Temple's inequality by Wick ordering in three dimensions

(a) A particle in three dimensions has H = −∇² + V with V = x⁴/2 + y⁴/4 + xy + 4y² + 2yz + z² (ħ²/2m = 1). E₀ is its lowest energy. Enclose E₀ from the mean and variance of H in a Gaussian.
(b) As in (a), with V = x⁴/2 + y⁴/4 + 4x² + xy + 4y² + 2yz + z².

Bounds are rounded outwards (lower ones down, upper ones up), and energy variances are rounded up. Gaps and percentages come from the rounded numbers as printed.

(a) The ground state is unchanged by every reversal of coordinates that keeps V; let E₁ be the next such level. With V₀ = 9x²/16 + y² + 9z²/16,
  V − V₀ = (1/2)(x² − y²/3 − 35/48)² + (7/36)(y² − 5/8)² + (1/3)(xy + 1/2)² + (1/6)(x + 2y)² + (7/3)(y + 3z/7)² + z²/112 − 653/1536
V₀'s first such excited state is the one that grows as x² times its Gaussian, at 3/4 + 1 + 3/4 + 3/2 + 3/2 = 11/2, so E₁ ≥ 11/2 − 653/1536 > 5 = ρ. If E₁ ≥ ρ, then (H − E₀)(H − ρ) ≥ 0, so a state of mean energy η < ρ and variance σ² gives Temple's bounds η − σ²/(ρ − η) ≤ E₀ ≤ η.

If a Gaussian φ² gives x the variance α, the Wick powers :x²: = x² − α, :x³: = x³ − 3αx and :x⁴: = x⁴ − 6αx² + 3α² are orthogonal, with ⟨(:xⁿ:)²⟩ = n!αⁿ. Mixed powers are their products. In them, the constant term of Hφ/φ is η and the rest gives σ².

Take φ = e^(−x²/2 − y² − z²/2), with variances (1/2, 1/4, 1/2). Then
  Hφ/φ = x⁴/2 + y⁴/4 − x² + xy + 2yz + 4
    = (1/2):x⁴: + (1/4):y⁴: + (1/2):x²: + :xy: + (3/8):y²: + 2:yz: + 251/64
  σ² = (1/2)²(3/2) + (1/4)²(3/32) + (1/2)²(1/2) + (1/8) + (3/8)²(1/8) + 2²(1/8) ≤ 1.15
with 43% of that from :yz:. So η = 251/64 and E₀ ≥ 251/64 − 1.15/(5 − 251/64) = 2741/960 > 2.855.

Take φ = e^(−2x²/3 − y² − z²/2), with variances (3/8, 1/4, 1/2). Then
  Hφ/φ = x⁴/2 + y⁴/4 − 16x²/9 + xy + 2yz + 13/3
    = (1/2):x⁴: + (1/4):y⁴: − (47/72):x²: + :xy: + (3/8):y²: + 2:yz: + 1507/384
  σ² = (1/2)²(243/512) + (1/4)²(3/32) + (47/72)²(9/32) + (3/32) + (3/8)²(1/8) + 2²(1/8) ≤ 0.856
with 58% of that from :yz:. So η = 1507/384 and E₀ ≥ 1507/384 − 0.856/(5 − 1507/384) > 3.128.

So 3.128 ≤ E₀ ≤ 3.922, a gap of 21% of the zero-point energy (3.79). Numerically (uncertified) E₀ ≈ 3.7823. On the same scale the lower bounds 2.855 and 3.128 miss it by 24% and 17%, and the upper bounds 3.922 and 3.925 by 3.7% and 3.8%.

(b) With V₀ = 4x² + 25y²/16 + 9z²/16,
  V − V₀ = (1/2)(x² − y²/3 − 1/3)² + (7/36)(y² − 7/8)² + (1/3)(xy + 1/2)² + (1/3)(x + y)² + (7/3)(y + 3z/7)² + z²/112 − 221/768
V₀'s first such excited state is the one that grows as z² times its Gaussian, at 2 + 5/4 + 3/4 + 3/2 + 3/2 = 7, so E₁ ≥ 7 − 221/768 > 67/10 = ρ.

Take φ = e^(−x² − y² − z²/2), with variances (1/4, 1/4, 1/2). Then
  Hφ/φ = x⁴/2 + y⁴/4 + xy + 2yz + 5
    = (1/2):x⁴: + (1/4):y⁴: + (3/4):x²: + :xy: + (3/8):y²: + 2:yz: + 329/64
  σ² = (1/2)²(3/32) + (1/4)²(3/32) + (3/4)²(1/8) + (1/16) + (3/8)²(1/8) + 2²(1/8) ≤ 0.68
with 74% of that from :yz:. So η = 329/64 and E₀ ≥ 329/64 − 0.68/(67/10 − 329/64) > 4.70.

So 4.70 ≤ E₀ ≤ 5.15, a gap of 8.9% of the zero-point energy. Numerically (uncertified) E₀ ≈ 5.039. On the same scale the lower bound misses it by 6.7%, and the upper by 2.2%.